A moment hierarchy for Fe₁₄ as a hexacapped hexagonal bipyramid

All 14 sites are Fe³⁺ (s = 5/2). H = Σ J Sᵢ·Sⱼ over 36 bonds (model values, cm⁻¹):
J = 60 on 1–7, 1–12, 2–7, 2–8, 3–8, 3–9, 4–9, 4–10, 5–10, 5–11, 6–11, 6–12
J = 30 on 1–13, 1–14, 2–13, 2–14, 3–13, 3–14, 4–13, 4–14, 5–13, 5–14, 6–13, 6–14
J = 20 on 1–2, 1–6, 2–3, 3–4, 4–5, 5–6, 7–13, 8–14, 9–13, 10–14, 11–13, 12–14
It has 7.8×10¹⁰ states and 12 site symmetries. Enclose its ground-state energy E₀.

Bounds are rounded outwards (lower ones down, upper ones up). Gaps and percentages come from the printed bounds.

Luttinger–Tisza. As a matrix, J + diag(μ) ⪰ 0 for μ = 140 on {1…6}, 100 on {7…12} and 120 on {13,14}. Then H + ½Σ μSᵢ² is a sum of squares, and E₀ ≥ −½Σ μ s(s+1) = −½(6×140×8.75 + 6×100×8.75 + 2×120×8.75) ≥ −7350.0. With s² instead, unentangled states have ⟨H⟩ ≥ −5250.0.

Or split H into solvable pieces and their symmetry images, and add up the minima. S(A) sums the spins on the sites A:
  10 S₁·S(7,12,13) ≥ −10×(5/2)×(15/2 + 1) = −212.5 [12 images]
  10 S(1,2,7,13)² ≥ 0 [6 images]
  20 S₁·S(7,12) ≥ −20×(5/2)×(5 + 1) = −300; likewise S₂·S(7,8), S₃·S(8,9), S₄·S(9,10), S₅·S(10,11) and S₆·S(11,12)
Pairs in several pieces get their full J: 2×20 + 2×10 = 60 on 1–7; 20 + 10 = 30 on 1–13 (and pairs equivalent by symmetry). Subtract the squares' s(s+1) terms, 240×8.75 = 2100. So E₀ ≥ −12×212.5 − 6×300 − 2100 = −6450. Luttinger–Tisza's optimum would make 10 S₁·S(7,12,13) ≈ −262, below its minimum.

Matrix-product states of spin 5 keeping 10, 30, 100 and 300 multiplets (35 s) certify E₀ ≤ −5899.1, −5944.3, −5949.1 and −5949.2. From below, minimize ⟨H⟩ over moments that obey ⟨O†O⟩ ≥ 0 for O in a growing span of operators, and two commutator conditions that any ground state meets. Quadratics are Sᵢ·Sⱼ, Sᵢ×Sⱼ and the symmetric traceless tensors SᵢᵃSⱼᵇ (also with i = j). Gaps are relative to the best trial energy, −5949.2:
  the identity and the 14 spins, which is Luttinger–Tisza with the best μ (13 moments, <0.1 s): E₀ ≥ −7350.0, gap 24%
  + quadratics on the 36 bonds (193 moments, 0.3 s): E₀ ≥ −5999.0, gap 0.84%
  + quadratics on 88 pairs within distance 2 (412 moments, 2 s): E₀ ≥ −5961.4, gap 0.21%
  + quadratics on all 91 pairs (412 moments, 2 s): E₀ ≥ −5960.0, gap 0.18%
  + ⟨[H, Sᵢ·Sⱼ×Sₖ]⟩ = 0 (412 moments, 2 s): E₀ ≥ −5959.3, gap 0.17%
  + ⟨[O†, [H, O]]⟩ ≥ 0 (412 moments, 7 s): E₀ ≥ −5957.8, gap 0.14%
So −425.56 ≤ E₀/14 ≤ −424.94. Entanglement gains at least −5250 + 5949.2 = 699.2 cm⁻¹, and the enclosure's width, 8.6, is 1.2% of that.

The quadratics gain 1390 in reaching −5960.0. That bound falls to −6062.5 (7% of the gain lost) without Sᵢ·Sⱼ, falls to −6891.1 (67% of the gain lost) without Sᵢ×Sⱼ and barely changes without the tensors.

Uncertified mean ⟨Sᵢ·Sⱼ⟩ in the last relaxation (trial state in brackets), for 60 of the 91 pairs:
  distance 1: 5.76 (5.77) on 6 pairs like 1–2, −7.09 (−7.07) on 12 pairs like 1–7, −6.26 (−6.27) on 12 pairs like 1–13, 5.89 (5.90) on 6 pairs like 7–13
  distance 2: 5.25 (5.27) on 6 pairs like 1–3, 5.21 (5.23) on 3 pairs like 1–4, −5.33 (−5.37) on 12 pairs like 1–8
  distance 3: 5.19 (5.23) on 3 pairs like 7–10
The pieces' gap of 8.4% arises as the trial state's unrounded correlations give 10 S₁·S(7,12,13) ≈ −204.1 against −212.5, 10 S(1,2,7,13)² ≈ 50 against 0 and 20 S₁·S(7,12) ≈ −283 against −300.

With ⟨H⟩ at most the trial energy, quadratics and commutators certify that in any ground state ⟨Sᵢ·Sⱼ⟩, averaged over the 6 pairs like 7–13, is in [5.77, 5.94], out of [−8.75, 6.25]. Likewise 28.9 ≤ S(S+1) ≤ 30.9, so the total spin is 5.